Moment hierarchy for the spin-5/2 Heisenberg model on an eight-coordinated tetragonal net, J = (1, 0.6, 1)

Spins 5/2 sit on an infinite eight-coordinated tetragonal net. Its 3D cell has four sites (A1 to A4), and A2(0,−1,0) is A2 shifted by (0,−1,0) cells. Each cell's 16 bonds form three symmetry classes:
class 1, J₁ = 1: A1–A2(0,−1,0), A1–A2(−1,−1,−1), A3–A4(−1,0,0), A3–A4(0,0,1) (making chains)
class 2, J₂ = 0.6: A1–A2, A1–A2(−1,−1,0), A3–A4, A3–A4(0,1,1) (making chains)
class 3, J₃ = 1: A1–A3, A1–A3(−1,−1,−1), A1–A4, A1–A4(−1,0,0), A2–A3, A2–A3(0,0,−1), A2–A4, A2–A4(0,1,0) (making a connected net)
H = Σ J Sᵢ·Sⱼ counts each bond once, with ħ = 1. Bound the ground-state energy per site, e.

Bounds and proved ranges are rounded outwards (lower ends down, upper ends up). Gaps and percentages come from the printed numbers.

Let c₁, c₂, c₃ be the means of ⟨S·S⟩ over each class. Then e = c₁ + 0.6 c₂ + 2c₃. Adding angular momenta shows 2c₁ ≥ −15 on a two-arm star (A1, A2(0,−1,0), A2(−1,−1,−1)), c₁ + 2c₃ ≥ −51/4 on a triangle (A1, A3, A4(−1,0,0)) and 2c₂ + 4c₃ ≥ −35/2 on a tetrahedron (A1, A2, A3, A4). Multiplying by 0.3, 0.4 and 0.3 and summing gives e ≥ −14.8500.

Any state bounds e from above. These repeat a unit along the given cell vectors, perhaps with commuting or disjoint gates on top, so that interval arithmetic can evaluate them on the infinite lattice.
optimized unit | repeated by | e ≤
four unentangled spins | (1,0,0) (0,1,0) (0,0,1) | −10 + 10⁻⁶
four spins with 16 commuting gates exp(−iθSᶻSᶻ), one a bond, in local axes | (1,0,0) (0,1,0) (0,0,1) | −10.7387
two 6-site clusters | (2,0,−1) (1,1,1) (0,1,0) | −10.4209
two 6-site clusters joined by six 2-site gates | (2,0,−1) (1,1,1) (0,1,0) | −10.6457

The matrix ⟨P†Q⟩ over any list of operators is positive semidefinite in every state. A ground state averaged over symmetries keeps its energy, so entries can be equated under translations and 8 point operations, and many vanish or coincide by spin symmetries and time reversal. Optimizing over the remaining entries, or moments, is a semidefinite program, whose dual certificate is verified in interval arithmetic. The list is centred on A1, with 1 included, and reach is the sum of an operator's sites' distances from the centre, in bonds. For example, with A1, A2(0,−1,0), A2 as sites 0 to 2, the matrix's real part, summed over components, includes
P \ Q | S₀ | S₁ | S₂ | iS₀×S₁ | iS₀×S₂
S₀ | 35/4 | c₁ | c₂ | −c₁ | −c₂
S₁ | c₁ | 35/4 | ⟨S₁·S₂⟩ | c₁ | 0
S₂ | c₂ | ⟨S₁·S₂⟩ | 35/4 | 0 | c₂
iS₀×S₁ | −c₁ | c₁ | 0 | 1225/16 − c₁ − ⟨(S₀·S₁)²⟩ | (35/4)⟨S₁·S₂⟩ − Re⟨(S₀·S₁)(S₀·S₂)⟩
iS₀×S₂ | −c₂ | 0 | c₂ | (35/4)⟨S₁·S₂⟩ − Re⟨(S₀·S₁)(S₀·S₂)⟩ | 1225/16 − c₂ − ⟨(S₀·S₂)²⟩

rung | operators added (how many) | moments | e ≥ | relative gap to −10.7387 | uncertified c₁, c₂, c₃ | seconds
1 | Sᵢ to reach 1 (9) | 12 | −14.7001 | 37% | −8.05, −5.25, −1.75 | <0.1
2 | Sᵢ·Sⱼ on bonds to reach 2 (17) | 64 | −14.7001 | 37% | −8.05, −5.25, −1.75 | <0.1
3 | Sᵢ×Sⱼ on bonds to reach 3 (55) | 625 | −12.0534 | 12% | −6.26, −3.55, −1.83 | 0.2
4 | rank-2 SᵢSⱼ on bonds to reach 2 (17) | 625 | −12.0534 | 12% | −6.26, −3.55, −1.83 | 0.2
5 | three-spin products to reach 2 (112) | 1335 | −11.8799 | 11% | −6.30, −3.72, −1.68 | 1
6 | Sᵢ to reach 3 (103) | 4463 | −11.2404 | 4.7% | −6.32, −4.70, −1.05 | 24
Rank 2 is the symmetric traceless part of the tensor product, and pairs two steps apart get all three products. Three-spin products live on connected triples, as Sᵢ(Sⱼ·Sₖ) and Sᵢ·(Sⱼ×Sₖ). The levels of a two-arm star require 2c₁ ≥ −15, but rungs 1 and 2 have −16.10 and −16.10. Rung 3 has −12.52.

Starting from rung 5's −11.8799, each group of operators is either dropped or extended by one shell, and the extensions' gains were used to choose rung 6:
operators | e ≥ if dropped | next reach (how many) | moments | e ≥ if extended
Sᵢ | −12.0840 | 2 (39) | 2125 | −11.3095
Sᵢ·Sⱼ on bonds | −11.9498 | 3 (55) | 1540 | −11.8665
Sᵢ×Sⱼ on bonds | −13.4278 | 4 (98) | 1842 | −11.7918
rank-2 SᵢSⱼ on bonds | −11.8799 | 3 (55) | 1540 | −11.8797
products of spins two steps apart | absent | 2 (147) | 3156 | −11.3623
three-spin products | −12.0534 | not run | – | –
Dropping Sᵢ×Sⱼ on bonds costs most, 1.5479 or 136% of that rung's gap. Of the extensions that were run, that of Sᵢ gains most, 0.5704 or 50% of that rung's gap.

Rung 6 raises the −14.8500 worked out above to −11.2404, with a separate certificate that isn't printed. So −11.2404 ≤ e ≤ −10.7387, which is 0.7387 to 1.2404 below the unentangled state's −10. Minimizing and maximizing a mean under rung 5 and e ≤ −10.7387 bounds it too.
symmetry-averaged mean | rung 6, uncertified | best trial state | proved range
c₁ | −6.319 | −6.591 | −7.375 to −3.234
c₂ | −4.704 | −6.161 | −7.169 to 0.326 (valid, but the solve stopped short)
c₃ | −1.050 | −0.226 | −3.775 to 0.119
S·S on A1–A3(0,0,−1) (2 steps) | 0.758 | not run | −1.013 to 5.604
S·S on A1–A3(0,−1,0) (2 steps) | −0.545 | not run | ≥ −3.005
S·S on A1–A2(0,−1,−1) (3 steps) | −4.684 | not run | not run
S·S on A1–A1(0,1,1) (3 steps) | 2.595 | not run | not run
S·S on A1–A3(1,0,−1) (4 steps) | 1.836 | not run | not run

At other values of J₂, rung 5 and a state with commuting gates, its repeating unit and angles chosen afresh for each row, give these bounds, beside the rung's uncertified means:
J₂ | e ≥ | e ≤ | relative gap | c₁ | c₂ | c₃ | S·S on A1–A3(0,0,−1)
0 | −10.9571 | −10.0351 | 9.2% | −3.69 | 1.61 | −3.63 | 1.67
0.2 | −10.9733 | −9.7522 | 13% | −4.68 | −0.90 | −3.05 | 3.42
0.4 | −11.2861 | −9.5277 | 18% | −5.59 | −2.24 | −2.40 | 3.41
0.8 | −12.7813 | −11.9900 | 6.6% | −6.72 | −5.28 | −0.92 | 1.75
1 | −13.9639 | −13.2710 | 5.2% | −6.80 | −6.39 | −0.39 | 0.56
1.4 | −16.6460 | −15.8892 | 4.8% | −6.69 | −6.87 | −0.17 | 0.14